Frustrating spins 1/2 on a triangle of triangles

All 9 sites have spin s = 1/2. H = Σ J Sᵢ·Sⱼ over 12 bonds:
J = 4 on 1–2, 2–3, 4–5, 5–6, 7–8, 8–9
J = −1 on 1–9, 3–4, 6–7
J = x on 1–3, 4–6, 7–9
As x rises from 0, bound the first point x* at which the ground state's total spin changes.

Bounds are rounded outwards (lower ones down, upper ones up), and the intercepts and slopes of the states' lines are rounded up. Percentages come from the printed bounds.

Write H = A + xB. For x ≤ 0, Lieb–Mattis applies to the sublattices {1,3,4,6,7,9} and {2,5,8}, of spins 6×1/2 = 3 and 3×1/2 = 3/2, so S = 3/2. Let E be the lowest energy with S = 3/2, and F that of the other 4 sectors. Certified diagonalization (<0.1 s) gives, at x = 0:
S | multiplets | energy ≥ | slope ⟨B⟩ ≤
1/2 | 42 | −11.777 | 0.725
3/2 | 48 | −12.376 | 0.749
5/2 | 27 | −6.630 | 0.749
7/2 | 8 | −0.751 | 0.751
9/2 | 1 | 5.249 | 0.751

Split B into solvable pieces:
  S₁·S₃ ≥ −(1/2)×(1/2 + 1) = −0.75; likewise S₄·S₆ and S₇·S₉
So B ≥ −3×0.75 = −2.25. By Weyl, F ≥ −11.777 − 2.25x while E's state at x = 0 gives E ≤ −12.375 + 0.749x, so x* ≥ 0.598/2.999 ≥ 0.199.

E and F are concave, so they lie above their chords and below their states' lines ⟨A⟩ + x⟨B⟩. The spin holds while one of E's lines is under F's chords, and has changed once one of F's lines is under E's chords. A coarse scan first finds the spin changed at x = 5, so start there.
x = 5: E ≥ −11.31 with line −0.148 − 2.232x, and F ≥ −11.33 (S = 1/2) with line −0.299 − 2.206x.
  −12.375 + 0.749x minus F's chord is −0.598 at 0 and 2.7 at 5, so x* ≥ 5×0.598/3.298 ≥ 0.90.
  −0.299 − 2.206x minus E's chord is 12.077 at 0 and −0.019 at 5, so x* ≤ 5×12.077/12.096 ≤ 5.00.
x = 3: E ≥ −10.135 with line −12.362 + 0.743x, and F ≥ −9.797 (S = 1/2) with line −11.176 + 0.461x.
  [0, 3] is safe: at worst, at 3, −10.133 < −9.797.
  −12.362 + 0.743x minus F's chord is −0.336 at 3 and 2.683 at 5, so x* ≥ 3 + 2×0.336/3.019 ≥ 3.22.
  −0.299 − 2.206x minus E's chord is 3.218 at 3 and −0.019 at 5, so x* ≤ 3 + 2×3.218/3.237 ≤ 4.99.
x = 4: E ≥ −9.415 with line −11.86 + 0.612x, and F ≥ −9.597 (S = 1/2) with line −8.819 − 0.194x.
  −12.362 + 0.743x minus F's chord is −0.336 at 3 and 0.207 at 4, so x* ≥ 3 + 1×0.336/0.543 ≥ 3.61.
  −8.819 − 0.194x minus E's chord is 0.734 at 3 and −0.18 at 4, so x* ≤ 3 + 1×0.734/0.914 ≤ 3.81.
x = 3.7: E ≥ −9.62 with line −12.277 + 0.719x, and F ≥ −9.59 (S = 1/2) with line −9.943 + 0.096x.
  [3, 3.7] is safe: at worst, at 3.7, −9.616 < −9.590.
  −12.277 + 0.719x minus F's chord is −0.0267 at 3.7 and 0.196 at 4, so x* ≥ 3.7 + 0.3×0.0267/0.2227 ≥ 3.735.
  −9.943 + 0.096x minus E's chord is 0.0322 at 3.7 and −0.144 at 4, so x* ≤ 3.7 + 0.3×0.0322/0.1762 ≤ 3.755.
x = 3.76: E ≥ −9.5771 with line −12.2488 + 0.7106x, and F ≥ −9.5853 (S = 1/2) with line −9.7947 + 0.0558x.
  −12.2488 + 0.7106x minus F's chord is −0.02958 at 3.7 and 0.008356 at 3.76, so x* ≥ 3.7 + 0.06×0.02958/0.037936 ≥ 3.7467.
  −9.7947 + 0.0558x minus E's chord is 0.03176 at 3.7 and −0.007792 at 3.76, so x* ≤ 3.7 + 0.06×0.03176/0.039552 ≤ 3.7482.

So 3.7467 ≤ x* ≤ 3.7482. The width is 0.040% of the lower end, and Weyl's bound reached 5.3% of that end. Classical spins start to cant near 2.00. Further diagonalization finds a ground state with S = 1/2 at x = 3.76, 5 and 10.